A waveguide of width 5 with two bulges

x | 0 | 2 | 4 | 10 | 12 | 18 | 20 | 22 | 23 | 25
ceiling | 5 | 7 | 8 | 5 | 4 | 3 | 3 | 4 | 6 | 3
floor | 0 | −1 | 0 | −1 | 0 | −1 | −2 | −1 | −1 | −2

Two hard walls run straight between these heights, and level beyond them. Bound the eigenvalues λₙ of −∇² below the continuum.

Bounds are rounded outwards (lower ones down, upper ones up), and all levels with the potential V are rounded down. Gaps and percentages come from the printed numbers.

The continuum's edge is π²/25 = 0.3947842. A cross-section of width w costs at least V = π²/w², so the lowest level of −f″ + Vf is a lower bound. Trial states f(x) times the local transverse ground state instead see W = V + (π²(a² + ab + b²)/3 + (a − b)²/4)/w², where a and b are the floor's and ceiling's slopes. So every level of −f″ + Wf is an upper bound (Born–Huang).

x | w | a, b | Ww²
0 to 2 | 5 to 8 | −1/2, 1 | 5π²/4 + 9/16 = 12.90
2 to 4 | 8 | 1/2, 1/2 | 5π²/4 = 12.34
4 to 10 | 8 to 6 | −1/6, −1/2 | 121π²/108 + 1/36 = 11.09
10 to 12 | 6 to 4 | 1/2, −1/2 | 13π²/12 + 1/4 = 10.94
12 to 18 | 4 | −1/6, −1/6 | 37π²/36 = 10.14
18 to 20 | 4 to 5 | −1/2, 0 | 13π²/12 + 1/16 = 10.75
20 to 22 | 5 | 1/2, 1/2 | 5π²/4 = 12.34
22 to 23 | 5 to 7 | 0, 2 | 7π²/3 + 1 = 24.03
23 to 25 | 7 to 5 | −1/2, −3/2 | 25π²/12 + 1/4 = 20.81

At the energy edge − κ², the solution that decays on the left starts with f′/f = κ. By Sturm, a level lies lower exactly if f has a node or ends with f′/f < −κ. In unit steps, integrate with each step's least V at κ = 0.42, and with its largest W at κ = 0.33. The integration carries unrounded values.

to x | w there | least V | f′/f | largest W | f′/f
1 | 13/2 | 0.234 | 0.307 | 0.516 | 0.416
2 | 8 | 0.154 | 0.184 | 0.305 | 0.308
3 | 8 | 0.154 | 0.099 | 0.193 | 0.161
4 | 8 | 0.154 | 0.031 | 0.193 | 0.056
5 | 23/3 | 0.154 | −0.034 | 0.189 | −0.043
6 | 22/3 | 0.168 | −0.088 | 0.206 | −0.130
7 | 7 | 0.184 | −0.135 | 0.226 | −0.220
8 | 20/3 | 0.201 | −0.177 | 0.249 | −0.331
9 | 19/3 | 0.222 | −0.210 | 0.276 | −0.510
10 | 6 | 0.246 | −0.231 | 0.308 | −0.990
11 | 5 | 0.274 | −0.227 | 0.438 | −14.9
12 | 4 | 0.395 | −0.077 | 0.684 | node
13 | 4 | 0.617 | 0.296 | 0.634 | –
14 | 4 | 0.617 | 0.514 | 0.634 | –
15 | 4 | 0.617 | 0.596 | 0.634 | –
16 | 4 | 0.617 | 0.621 | 0.634 | –
17 | 4 | 0.617 | 0.628 | 0.634 | –
18 | 4 | 0.617 | 0.630 | 0.634 | –
19 | 9/2 | 0.487 | 0.556 | 0.672 | –
20 | 5 | 0.395 | 0.474 | 0.531 | –
21 | 5 | 0.395 | 0.442 | 0.493 | –
22 | 5 | 0.395 | 0.430 | 0.493 | –
23 | 7 | 0.201 | 0.288 | 0.961 | –
24 | 6 | 0.201 | 0.210 | 0.578 | –
25 | 5 | 0.274 | 0.220 | 0.832 | –

The first ends above −0.42 with no node, so no level is below 0.2183. The second has a node, so λ₁ ≤ 0.2859. These and finer steps give these levels, where with V only the first is a bound:

step | levels with V | with W
1 | 0.2219, 0.3565, 0.3618 | 0.2804
1/4 | 0.2298, 0.3744, 0.3759 | 0.2681
1/32 | 0.2324, 0.3795, 0.3805 | 0.2649

Cutting off a lead 1.5 widths down with a Robin wall of coefficient κ leaves a tail that costs at least its threshold minus κ². So λₙ is at least the smaller of that and the cut region's n-th level, which finite elements bound by Lehmann–Goerisch. The same functions, with tails that decay at the rate κ, give upper bounds. Binding is the edge minus the upper bound.

n | κ | lower | upper | binding/edge | gap/binding
1 | 0.3766 | 0.252917 | 0.252919 | 35.9% | 0.0014%
2 | 0.01306 | 0.3946104 | 0.3946132 | 0.043% | 1.6%

Neumann cuts at x = 0 and 25 leave level 3 at or above 0.4362, so exactly two levels lie below the edge. Of the binding energy of λ₁, in steps of 1/32, V gives 114%, and W gives 92%. The stepped V also has one spurious level.